Five pairs in 10 levels of a Dirac cone, with a separable coupling

A grain has 10 twofold levels at ε₁, …, ε₁₀ = 0, 0.5, 1.1, 1.9, 3, 6, 7.1, 7.9, 8.5, 9. With b_i† creating a pair in level i and n_i = b_i†b_i = 0 or 1, H = Σ 2ε_i n_i − Σ G_ij b_i†b_j, where G_ij = 2·ij/100. Bound the lowest energy E of 10 electrons that are all paired (252 states).

Bounds are rounded outwards (lower ones down, upper ones up). Gaps come from the printed numbers.

The best single filling of five levels gives E ≤ 13 − 1.1 = 11.9. Second-order perturbation theory lowers that by 1²/10.5 + 0.9²/9.88 + 0.8²/9.02 + 0.7²/7.72 + … (25 terms) ≈ 0.711, to 11.189, which the bounds below show to be over E. ⟨H⟩ is linear in the positive matrix P_ij = ⟨b_i†b_j⟩ of trace 5, and a single pair's energies are ≥ −0.08, 0.70, 1.72, 3.18, …, so E ≥ 5·(−0.08) = −0.40. Yang's cap of 5·6/10 = 3 on P's eigenvalues gives E ≥ 3·(−0.08) + 2·0.70 ≥ 1.16.

Projected BCS gives E ≤ 10.363 and diagonalization gives E ≤ 10.337, a gain of 1.563 on the single filling, and gaps are shares of that. Minimizing ⟨H⟩ under more and more conditions that every state obeys (⪰ 0 marks a Gram matrix) gives lower bounds:
(1) P ⪰ 0, ⟨n_i⟩ ≤ 1 and Σ⟨n_i⟩ = 5 (55 moments, 20 ms): E ≥ 3.980, gap 407%. This optimum has |P(1,2)| = 1.00, above √((1 − ⟨n₁⟩)(1 − ⟨n₂⟩)) = √((1 − 1.00)(1 − 1.00)), which (2) forbids.
(2) Holes, ⟨b_i b_j†⟩ ⪰ 0 (55 moments, 20 ms): E ≥ 10.006, gap 21%.
(3) Positive density matrices for all 45 sets of two levels (100 moments, 0.1 s): E ≥ 10.006, no gain to these digits.
(4) ⟨n_i n_j⟩ ⪰ 0 and Σ_j ⟨n_i n_j⟩ = 5⟨n_i⟩ (100 moments, 0.1 s): E ≥ 10.281, gap 3.6%.
(5) The 20 matrices ⟨m b_i†b_j + (1 − m) b_j b_i†⟩ ⪰ 0, with m = n_k or 1 − n_k and i, j ≠ k (100 moments, 0.2 s): E ≥ 10.281, no gain to these digits.
(6) Both halves of (5) separately, with Σ_(k≠i,j) ⟨n_k b_i†b_j⟩ = 4 P_ij for i ≠ j (460 moments, 0.4 s): E ≥ 10.289, gap 3.1%.
At (5), dropping (2) gives 10.272, (3) gives 10.006 and (4) gives 10.025.

Some of the moments at some of these optima (uncertified), beside the trial states':
optimum | (1) | (2) | (4) | (6) | projected BCS | diagonalization
⟨n₁⟩ | 1.00 | 0.99 | 1.00 | 1.00 | 1.00 | 1.00
⟨n₂⟩ | 1.00 | 0.97 | 0.99 | 0.99 | 0.99 | 0.99
⟨n₃⟩ | 1.00 | 0.92 | 0.96 | 0.96 | 0.97 | 0.97
⟨n₄⟩ | 1.00 | 0.83 | 0.92 | 0.92 | 0.92 | 0.92
⟨n₅⟩ | 0.49 | 0.73 | 0.81 | 0.81 | 0.82 | 0.82
⟨n₆⟩ | 0.10 | 0.14 | 0.08 | 0.08 | 0.07 | 0.07
⟨n₇⟩ | 0.09 | 0.11 | 0.06 | 0.06 | 0.06 | 0.06
⟨n₈⟩ | 0.10 | 0.10 | 0.06 | 0.06 | 0.06 | 0.06
⟨n₉⟩ | 0.10 | 0.10 | 0.06 | 0.06 | 0.06 | 0.06
⟨n₁₀⟩ | 0.11 | 0.11 | 0.06 | 0.06 | 0.06 | 0.06
P(5,1) | 0.70 | 0.04 | 0.02 | 0.02 | 0.02 | 0.02
P(5,4) | 0.70 | 0.21 | 0.11 | 0.11 | 0.11 | 0.10
P(5,6) | 0.23 | 0.27 | 0.21 | 0.21 | 0.19 | 0.20
P(5,7) | 0.22 | 0.23 | 0.18 | 0.18 | 0.17 | 0.17
P(5,10) | 0.23 | 0.23 | 0.17 | 0.17 | 0.17 | 0.17
P's top eigenvalue | 5.00 | 1.73 | 1.37 | 1.37 | 1.33 | 1.34

In all, E is 10.289 to 10.337, with the lower bound from step (6), whose own certificate isn't printed. Other sectors are bounded by separate runs of step (6) and of the trial states. A single electron added to level 6 blocks it and brings ε = 6, for an energy of 16.795 to 16.819, while 5 pairs have 10.289 to 10.337 and 6 have 19.099 to 19.151. The first minus the mean of the other two, an odd–even difference, is 2.051 to 2.125, so an unpaired electron in this level costs energy.